Casimir bounds for Ni₂Fe₂ as a square with coupled diagonals

Sites 1, 3 are Ni²⁺ (s = 1); sites 2, 4 are Fe³⁺ (s = 5/2). H = Σ J Sᵢ·Sⱼ over 6 bonds (model values, cm⁻¹):
J = 60 on 2–4
J = 30 on 1–2, 1–4, 2–3, 3–4
J = 12 on 1–3
Bound E₀, the lowest of its 324 energies, by splitting H into solvable pieces.

Bounds are rounded outwards (lower ones down, upper ones up). Gaps come from the printed bounds.

If H is a sum of pieces, E₀ is at least the sum of their lowest eigenvalues. S(A) sums the spins on the sites A, so S(A)² = Σ s(s+1) + 2Σ Sᵢ·Sⱼ. Two such spins of sizes a and b, coupled to c (written a ⊗ b → c), have S(A)·S(B) = [c(c+1) − a(a+1) − b(b+1)]/2. Images are under the 4 symmetries generated by (2 4) and (1 3).

Minimizing each bond, E₀ ≥ −4×30×1×(5/2 + 1) − 12×1×(1 + 1) − 60×(5/2)×(5/2 + 1) = −969. That would need S₁·S(2,3,4) = −2×3.5 − 2 = −9, below its minimum −7.

A star is a site with some of its neighbours. A linear program shares the couplings among stars:
  30 S₂·S(1,3,4) ≥ −30×(5/2)×(9/2 + 1) = −412.5; likewise S₄·S(1,2,3)
  12 S₁·S₃ ≥ −12×1×(1 + 1) = −24
Pairs in several pieces get their full J: 2×30 = 60 on 2–4 (and pairs equivalent by symmetry). So E₀ ≥ −2×412.5 − 24 = −849. No weights do better: ⟨Sᵢ·Sⱼ⟩ = −2.5 on 1–2, 1–4, 2–3, 3–4; −2 on 1–3; −8.75 on 2–4 obeys all such inequalities at this energy. But it makes S(1,2,3,4)² = 21.5 + 2×(−4×2.5 − 2 − 8.75) = −20, below its minimum 0.

Adding triangles and tetrahedra:
  6 S(1,2,3,4)² ≥ 0
  9 S(1,2,4)² ≥ 0; likewise S(2,3,4)²
  12 S₂·S₄ ≥ −12×(5/2)×(5/2 + 1) = −105
Pairs in several pieces get their full J: 18 + 12 = 30 on 1–2; 2×18 + 2×12 = 60 on 2–4 (and pairs equivalent by symmetry). Subtract the squares' s(s+1) terms, 30×2 + 48×8.75 = 480. So E₀ ≥ −105 − 480 = −585. Bicliques such as S(1,2)·S(3,4) gain nothing.

S(A)², S(B)² and S(A)·S(B) commute, so mixed pieces are solvable too, bonded or not:
  30 S(1,3)·S(2,4) + 6 S(1,3)² + 30 S(2,4)² is least at 0 ⊗ 0 → 0: 30×0 + 6×0 + 30×0 = 0
Subtract the squares' s(s+1) terms, 12×2 + 60×8.75 = 549. So E₀ ≥ −549.

Any state's mean energy bounds E₀ from above. A collinear state with 2, 3 down frustrates 1–4, 2–3 and gives −375 − 2×75 − 12 + 2×75 = −387. In a coupled state Sᵢ acts as gᵢS(A) (projection theorem), with g = 1 at first. Joining A to B adds the energy K times the product S(A)·S(B), where K = Σ J gᵢgⱼ over the bonds between them:
  S₂ with S₄, 5/2 ⊗ 5/2 → 0: product (0 − 8.75 − 8.75)/2 = −8.75, K = 60, energy −525.
  S₁ with S₃, 1 ⊗ 1 → 0: product (0 − 2 − 2)/2 = −2, K = 12, energy −24.
So E₀ ≤ −525 − 24 = −549, with S = 0.

method | certified E₀ | relative gap to −549.00
6 bonds | ≥ −969.00 | 77%
+ 16 stars | ≥ −849.00 | 55%
+ 5 triangles and tetrahedra | ≥ −585.00 | 6.6%
+ 3 bicliques | ≥ −585.00 | 6.6%
1 piece as above | ≥ −549.00 | 0
SDP, ⟨O†O⟩ ≥ 0 for O linear in the spins (3 moments, <0.1 s) | ≥ −561.01 | 2.2%
SDP, O quadratic (12 moments, <0.1 s) | ≥ −549.001 | <0.001%
collinear | ≤ −387.00 | 30%
coupled | ≤ −549.00 | 0

The bounds meet: E₀ = −549 cm⁻¹ exactly, and the coupled state minimizes every piece of the last split at once.